Handy–Bessis bounds for the potential −10x⁶ − 12x⁴ − 4x² on −1 < x < 1

A particle is held in −1 < x < 1 by hard walls, where ψ = 0. It has H = p² + V, with V = −10x⁶ − 12x⁴ − 4x² and ħ = 2m = 1. Bound the lowest level, E₀.

Bounds, including derived ones, are rounded outwards (lower ones down, upper ones up). Widths and widening factors come from the printed numbers.

The lowest state has no node, so μₜ = ∫xᵗψ dx are the moments of a positive measure. For a test function h, (H − E)h = R with
  R = −h″ + (−10x⁶ − 12x⁴ − 4x² − E)h.
At E = E₀, ∫Rψ dx = −σh(−1) − σh(1), where σ = |ψ′| at x = 1. Taking h = xᵗ for even t gives
  −10μₜ₊₆ − 12μₜ₊₄ − 4μₜ₊₂ − Eμₜ − t(t − 1)μₜ₋₂ + 2σ = 0
With μ₀ = 1, in terms of E, μ₂, μ₄ and μ₆,
  σ = 0.5E + 2μ₂ + 6μ₄ + 5μ₆
  μ₈ = −0.2 + 0.1E + 0.4μ₂ − 0.1Eμ₂ + 0.8μ₄ − 0.2μ₆
  μ₁₀ = 0.24 − 0.02E − 1.28μ₂ + 0.12Eμ₂ + 0.24μ₄ − 0.1Eμ₄ + 0.84μ₆
  μ₁₂ = −0.208 + 0.084E + 1.776μ₂ − 0.104Eμ₂ − 2.408μ₄ + 0.12Eμ₄ + 0.072μ₆ − 0.1Eμ₆
  μ₁₄ = (384 + 68E − 25E² − 3048μ₂ + 92Eμ₂ + 25E²μ₂ + 9984μ₄ − 460Eμ₄ − 12556μ₆ + 350Eμ₆)/2500

Their Hankel matrix must be positive, also when weighted by 1 − x². For instance,
  μ₄μ₈ − μ₆² = −0.2μ₄ + 0.1Eμ₄ + 0.4μ₂μ₄ − 0.1Eμ₂μ₄ + 0.8μ₄² − 0.2μ₄μ₆ − μ₆² ≥ 0
Where that fails, some h has R > 0 and is not negative at a wall, which the integral above forbids at E₀. At E = 0.5,
  h = −x⁴ − 0.5x² + 1.51
  h″ = −12x² − 1
  R = 10x¹⁰ + 17x⁸ − 5.1x⁶ − 15.62x⁴ + 6.21x² + 0.245
R is positive for −1 < x < 1, with minimum 0.14 at x ≈ ±0.737. As h > 0 too, the local energy E + R/h exceeds E, and E₀ > 0.5 (Barta).
At E = 0.92,
  h = x⁸ − 2x⁶ − 0.7x⁴ − 1.6x² + 3.305
  h″ = 56x⁶ − 60x⁴ − 8.4x² − 3.2
  R = −10x¹⁴ + 8x¹² + 27x¹⁰ + 31.48x⁸ − 65.21x⁶ + 27.384x⁴ − 3.348x² + 0.1594
R is positive for −1 < x < 1, with minimum 0.034 at x ≈ ±0.293. Also h > 0, so E₀ > 0.92.
At E = 3,
  h = −x⁴ + 4x² − 2.9
  h″ = −12x² + 8
  R = 10x¹⁰ − 28x⁸ − 15x⁶ + 21.8x⁴ + 11.6x² + 0.7
R is positive for −1 < x < 1, with minimum 0.70 at x = 0. Here h(1) = 0.1, and h changes sign at x ≈ ±0.975. Kept only where h < 0, so that hR < 0, the test function is a trial state of energy below E, so E₀ < 3.
At E = 1.2,
  h = −x⁸ + 1.7x⁶ + 0.1x⁴ + 1.1x² − 1.897
  h″ = −56x⁶ + 51x⁴ + 1.2x² + 2.2
  R = 10x¹⁴ − 5x¹² − 17.4x¹⁰ − 17.8x⁸ + 59.33x⁶ − 32.756x⁴ + 5.068x² + 0.0764
R is positive for −1 < x < 1, with minimum 0.015 at x ≈ ±0.611. Here h(1) = 0.003, and h changes sign just inside the walls, so E₀ < 1.2.
The table has the best bounds found as more moments are used, each with an exactly checked h. Diagonalization guides the search for E. The interval's width is relative to the first excitation energy, E₁ − E₀ ≈ 5.45.

moments up to | largest parity block | E₀ | width | seconds
x⁶ | 2 | ≥ −26.1 | — | 0.05
x⁸ | 3 | ≥ −6.1 | — | 0.04
x¹⁰ | 3 | [0.68, 2.5] | 0.33 | 0.06
x¹² | 4 | [0.73, 1.7] | 0.18 | 0.06
x¹⁴ | 4 | [0.95, 1.14] | 0.035 | 0.06
x¹⁶ | 5 | [1.025, 1.0339] | 0.0016 | 0.08
x²⁰ | 6 | [1.0306, 1.03178] | 2.2×10⁻⁴ | 0.08
x²⁴ | 7 | [1.031290, 1.031307] | 3.1×10⁻⁶ | 0.1
x²⁸ | 8 | [1.03129680, 1.03129698] | 3.3×10⁻⁸ | 0.1

With moments up to x¹⁴: leaving out the matrix weighted by 1 − x² widens the interval to [0.73, 1.16], by a factor of 2.3.

E₀ is concave in the coefficient of x⁶ in V, with slope ⟨x⁶⟩. The same method gives E₀ ≥ 0.9389613 at −13 and E₀ ≥ 1.1199409 at −7. The chords to E₀ ≤ 1.03129698 at −10 put ⟨x⁶⟩ in [0.0295, 0.0308], and diagonalization gives 0.0302.

Let E* be the lowest level for odd states. With test functions x h,
  R = −h″ − 2x⁻¹h′ + (−10x⁶ − 12x⁴ − 4x² − E)h
  −10μₜ₊₆ − 12μₜ₊₄ − 4μₜ₊₂ − Eμₜ − t(t + 1)μₜ₋₂ + 2σ = 0
  σ = 0.5E + 2μ₂ + 6μ₄ + 5μ₆
  μ₈ = −0.6 + 0.1E + 0.4μ₂ − 0.1Eμ₂ + 0.8μ₄ − 0.2μ₆
  μ₁₀ = 0.72 − 0.02E − 2.08μ₂ + 0.12Eμ₂ + 0.24μ₄ − 0.1Eμ₄ + 0.84μ₆
At E = 6.44,
  h = x⁸ − 1.5x⁶ + 0.85x⁴ − 4.4x² + 4.0504
  h′ = 8x⁷ − 9x⁵ + 3.4x³ − 8.8x
  h″ = 56x⁶ − 45x⁴ + 10.2x² − 8.8
  R = −10x¹⁴ + 3x¹² + 5.5x¹⁰ + 33.36x⁸ − 53.444x⁶ + 26.5212x⁴ − 4.8656x² + 0.315424
R is positive for −1 < x < 1, with minimum 0.0075 at x ≈ ±0.792. Also h > 0, so E* > 6.44.
At E = 6.53,
  h = −x⁸ + 1.5x⁶ − 0.83x⁴ + 4.17x² − 3.8395
  h′ = −8x⁷ + 9x⁵ − 3.32x³ + 8.34x
  h″ = −56x⁶ + 45x⁴ − 9.96x² + 8.34
  R = 10x¹⁴ − 3x¹² − 5.7x¹⁰ − 31.21x⁸ + 53.88x⁶ − 28.1861x⁴ + 4.7279x² + 0.051935
R is positive for −1 < x < 1, with minimum 0.0060 at x ≈ ±0.694. Here h(1) = 0.0005, and h changes sign just inside the walls, so E* < 6.53.
Moments up to x²⁸ put E* in [6.47704568, 6.47704575], and E* − E₀ in [5.44574870, 5.44574895].